Quantum bond vibrations in a C₁₈H₁₂²⁻ skeleton with two five-membered rings, one six-membered ring and one eight-membered ring

In a Su–Schrieffer–Heeger model without Coulomb terms, 20 π electrons in all, each of spin ½, move on 18 carbon atoms, bonded along 1–2–3–4–5–6–7–8–1, 3–18–17–16–4, 5–11–10–9–6, 9–15–14–13–12–10. The one-electron matrix h has −t on each of the 21 bonds, and each t is the coordinate of its own untruncated oscillator, with the potential (t − 1)²/κ and the quantum ω. In units of an unstrained bond's hopping, κ = 0.8 and ω = 0.1. Enclose the ground energy E, counted from the free oscillators' zero-point energy.

Bounds are rounded outwards (lower ones down, upper ones up), and both terms of a bond's energy are rounded so as to lower it. The tables' gaps come from the printed numbers.

At t = 1, det(x + h) = (x − 1)²(x¹⁶ + 2x¹⁵ − 18x¹⁴ − 38x¹³ + 122x¹² + 278x¹¹ − 384x¹⁰ − 994x⁹ + 537x⁸ + 1812x⁷ − 182x⁶ − 1574x⁵ − 177x⁴ + 528x³ + 63x² − 54x − 1). The occupied Hückel levels are −2.513, −2.180, −1.734, −1.619, −1.263, −1.000, −1.000, −0.583, −0.343, 0.018, which before rounding give −24.433. A Lewis structure that doubles 1–8, 2–3, 4–16, 5–11, 6–7, 9–15, 10–12, 13–14, at t = 1.8, gives E ≤ −8·2.8 = −22.4.

At any geometry the electrons' energy is at least −tr|X| + 2μ, with X = h − μ, and tr|X| ≤ tr(A + XA⁻¹X)/2 for every matrix A > 0. That is quadratic in the t's, so H lies above a set of softened harmonic oscillators. For μ = 0 and a diagonal A, each atom adds −A/2. A bond gains −ct², with c the mean of 1/A on its two atoms, and its ground energy is −c/(1 − κc) + (ω/2)(√(1 − κc) − 1).
A = 2.3, as in McClelland's bound, gives E ≥ −18·1.15 − 21(0.6667 + 0.0097) = −34.9044. Better, take A = 2.2 on the twelve atoms with two bonds and 2.6 on the six atoms with three bonds:
eight bonds of type 2–2: c = 5/11, 1 − κc = 7/11, energy −0.7143 − 0.0102
eight bonds of type 2–3: c = 60/143, 1 − κc = 95/143, energy −0.6316 − 0.0093
five bonds of type 3–3: c = 5/13, 1 − κc = 9/13, energy −0.5556 − 0.0084
So E ≥ −(12·2.2 + 6·2.6)/2 − 8·0.7245 − 8·0.6409 − 5·0.564 = −34.7432.

From above, relaxing the bonds to t = 1 + κp, with p the bond order, moves the levels to −3.60, −3.19, −2.60, −2.41, −1.88, −1.52, −1.40, −0.85, −0.57, −0.16, at an elastic cost of 5.999. From the unrounded levels, that determinant gives E ≤ −30.373, and mixing in states with one phonon and one electron–hole pair gives E ≤ −30.448 (40 ms). The unrounded levels' HOMO–LUMO gap goes from 0.491 to 1.107. The tables give upper minus lower bound relative to the upper bound's gain over Hückel, here 6.015. The choice A = |X|, with μ at the Fermi level, makes the inequality exact at one geometry. At the relaxed one its diagonal is 1.98, 1.91, 2.26, 2.23, 2.25, 2.18, 1.94, 1.95, 2.28, 2.31, 1.89, 1.97, 2.03, 2.03, 1.98, 1.98, 2.03, 1.97. The first two rows are worked above, and each later bound is a separate certificate with a full matrix A.
A | E ≥ | gap
a number | −34.9044 | 74%
by number of bonds | −34.7432 | 71%
|X| with every t ≈ 1.46 | no bound: the oscillators are unstable | undefined
|X| at the relaxed geometry | −30.710 | 4.4%
optimized (80 ms) | −30.702 | 4.2%

At the relaxed geometry the comparison potential touches the true one and is convex, so for classical nuclei that geometry is the global minimum (to 10⁻⁶ in energy). The optimized A leaves frequencies of 0.45 to 0.83 times ω. Against the determinant it loses 0.329, 1.9% of that in the potential's minimum and 98.1% in zero-point energy, while the phonon admixture gains 0.075. Uncertified:
bonds | Hückel p | relaxed t | mean t in the lower bound
1–2 | 0.79 | 1.68 | 1.65
1–8 | 0.48 | 1.31 | 1.34
2–3 | 0.42 | 1.28 | 1.30
3–4 | 0.55 | 1.46 | 1.44
3–18 | 0.60 | 1.49 | 1.48
4–5 | 0.35 | 1.24 | 1.25
4–16 | 0.62 | 1.51 | 1.50
5–6 | 0.53 | 1.45 | 1.43
5–11 | 0.67 | 1.54 | 1.53
6–7 | 0.47 | 1.33 | 1.34
6–9 | 0.50 | 1.42 | 1.41
7–8 | 0.76 | 1.67 | 1.64
9–10 | 0.50 | 1.41 | 1.40
9–15 | 0.58 | 1.44 | 1.44
10–11 | 0.53 | 1.43 | 1.43
10–12 | 0.57 | 1.44 | 1.44
12–13, 14–15 | 0.70 | 1.59 | 1.58
13–14 | 0.61 | 1.46 | 1.46
16–17 | 0.63 | 1.50 | 1.50
17–18 | 0.65 | 1.53 | 1.52

one change | range of relaxed t | E ≥, relaxed A | E ≥, optimized A | E ≤ | gap
ω = 0.03 | as above | −30.475 | −30.474 | −30.396 | 1.3%
ω = 0.3 | as above | −31.381 | −31.325 | −30.576 | 12%
ω = 0.5 | as above | −32.053 | −31.911 | −30.685 | 20%
ω = 1 | as above | −33.732 | −33.270 | −30.900 | 37%
κ = 0.1 | 1.03 to 1.08 | −25.226 | −25.225 | −25.182 | 5.7%
κ = 0.2 | 1.07 to 1.16 | −26.014 | −26.013 | −25.932 | 5.4%
κ = 0.3 | 1.10 to 1.24 | −26.800 | −26.798 | −26.683 | 5.1%
κ = 1.2 | 1.33 to 2.06 | −33.833 | −33.822 | −33.481 | 3.8%
κ = 1.5 | 1.39 to 2.35 | unstable | −36.168 | −35.770 | 3.5%